Barta's bound for the XXZ model on a polyhedron of 24 triangles and 4 quadrilaterals

For 18 spins 1/2, H = Σ (−SᵢˣSⱼˣ − SᵢʸSⱼʸ + 2 SᵢᶻSⱼᶻ) over 44 bonds: the path 1–2–…–18, 1–6, 1–7, 2–4, 2–6, 2–7, 2–8, 3–9, 3–11, 4–6, 4–12, 4–13, 5–13, 6–13, 7–13, 7–14, 8–18, 9–11, 9–17, 9–18, 10–17, 11–15, 11–17, 12–15, 14–18, 15–17, 15–18, 16–18. Bound the lowest energy E with total Sᶻ = 0, and the step from E to the lowest energy with Sᶻ = 1.

Bounds are rounded outwards (lower ones down, upper ones up) unless marked “about”, and the stars' minima are rounded down. Errors and the step's range come from the printed bounds.

Every exchange element is −1/2, though the graph has odd loops, so E ≥ min Hψ/ψ for any ψ > 0 on the 48,620 configurations with 9 spins down. If a counts antiparallel bonds, ψ = 1 has Hψ/ψ = 22 − 1.5a. As a is at most 31 and averages 44×2×9×9/(18×17) = 396/17, −24.5 ≤ E ≤ −12.941.

Take ψ = tᵃ with t = 1.29. Exchanging an antiparallel bond's spins adds −½t^(the change in a) to the diagonal energy. The worst configuration at 12 of the 22 values of a:
a | configurations | down spins of the worst | Hψ/ψ
31 | 8 | {1,3,5,6,8,10,12,14,17} | −9 − ½(7t⁻¹ + 10t⁻² + 14t⁻⁴) ≥ −17.246
29 | 592 | {1,5,6,8,9,11,12,14,16} | −7 − ½(2t + 8 + 5t⁻¹ + 8t⁻² + 2t⁻³ + 4t⁻⁴) ≥ −17.820
28 | 1792 | {2,4,7,8,10,11,13,15,16} | −6 − ½(2t² + 4t + 6 + 4t⁻¹ + 8t⁻² + 4t⁻⁴) ≥ −17.921
27 | 3424 | {2,3,5,7,8,10,12,14,16} | −5 − ½(4t² + 4t + 6 + 5t⁻¹ + 4t⁻² + 2t⁻³ + 2t⁻⁴) ≥ −17.875
25 | 6440 | {1,2,5,8,10,11,12,14,15} | −3 − ½(t³ + 7t² + 3t + 7 + 4t⁻¹ + 3t⁻²) ≥ −17.785
23 | 6536 | {2,3,5,7,8,11,12,14,15} | −1 − ½(2t⁴ + 2t³ + 8t² + 2t + 6 + t⁻¹ + 2t⁻³) ≥ −17.716
21 | 4096 | {3,6…13} | 1 − ½(2t⁶ + 4t⁴ + t³ + 2t² + 2t + 6 + 2t⁻¹ + 2t⁻²) ≥ −17.551
19 | 1896 | {1,5,7,10…15} | 3 − ½(t⁶ + 7t⁴ + 3t³ + 3t² + 2t + 1 + 2t⁻¹) ≥ −17.278
17 | 712 | {2,3,4,7…12} | 5 − ½(3t⁶ + 4t⁴ + 3t³ + 4t² + 2 + t⁻¹) ≥ −15.387
15 | 256 | {1…6,9,10,11} | 7 − ½(2t⁶ + 6t⁴ + 3t³ + 4t²) ≥ −12.465
13 | 32 | {2…9,13} | 9 − ½(3t⁶ + 4t⁴ + 2t³ + 2t² + 2t) ≥ −8.552
11 | 32 | {2…8,13,14} | 11 − ½(4t⁶ + 4t⁴ + 3t³) ≥ −6.976
The other values of a give at least −17.828, so E ≥ −17.921. Raising t worsens the row a = 27, and lowering it a = 28. Numerically, those values of a hold 20% and 21% of the true state's weight.

For comparison, a star of d bonds with Sᶻ = m has its lowest level at −Δ/4 − ½√((d+1)²/4 + (Δ² − 1)m²) if |m| ≤ (d − 1)/2, where Δ = 2 is the zz coupling. Its polarized states, at Δd/4, lie higher. H is half the sum of the stars of 3, 4 and 6 bonds around every site, with the minima −0.5 − ½√(2² + 3×1²), −0.5 − ½√(2.5² + 3×1.5²) and −0.5 − ½√(3.5² + 3×2.5²), so E ≥ ½(−4×1.823 − 4×2.303 − 10×3.284) = −24.672.

The eigenvector certifies −16.32130 ≤ E ≤ −16.32129. Barta's and Rayleigh's bounds, each optimized, with parameters counted after symmetry and errors relative to that upper end:
  tᵃ (1 parameter, 0.1 s): −17.917 (9.8%) and −16.157 (1.0%)
  a factor per bond (7 parameters, 0.2 s): −17.550 (7.5%) and −16.221 (0.61%)
  + pairs at distance 2 (19 parameters, 0.4 s): −17.239 (5.6%) and −16.292 (0.18%)
  + all pairs (24 parameters, 0.5 s): −17.125 (4.9%) and −16.300 (0.13%)
Rayleigh's best t is about 1.390, and at its unrounded value Barta's bound is about −25.7.

With 8 spins down, such functions give [−16.909, −16.009]. So by them alone the step lies between −16.909 + 16.3 = −0.609 and −16.009 + 17.125 = 1.116, which doesn't even show its sign. That sector's eigenvector certifies [−16.04933, −16.04932], and the two eigenvectors narrow the difference to [0.27196, 0.27198].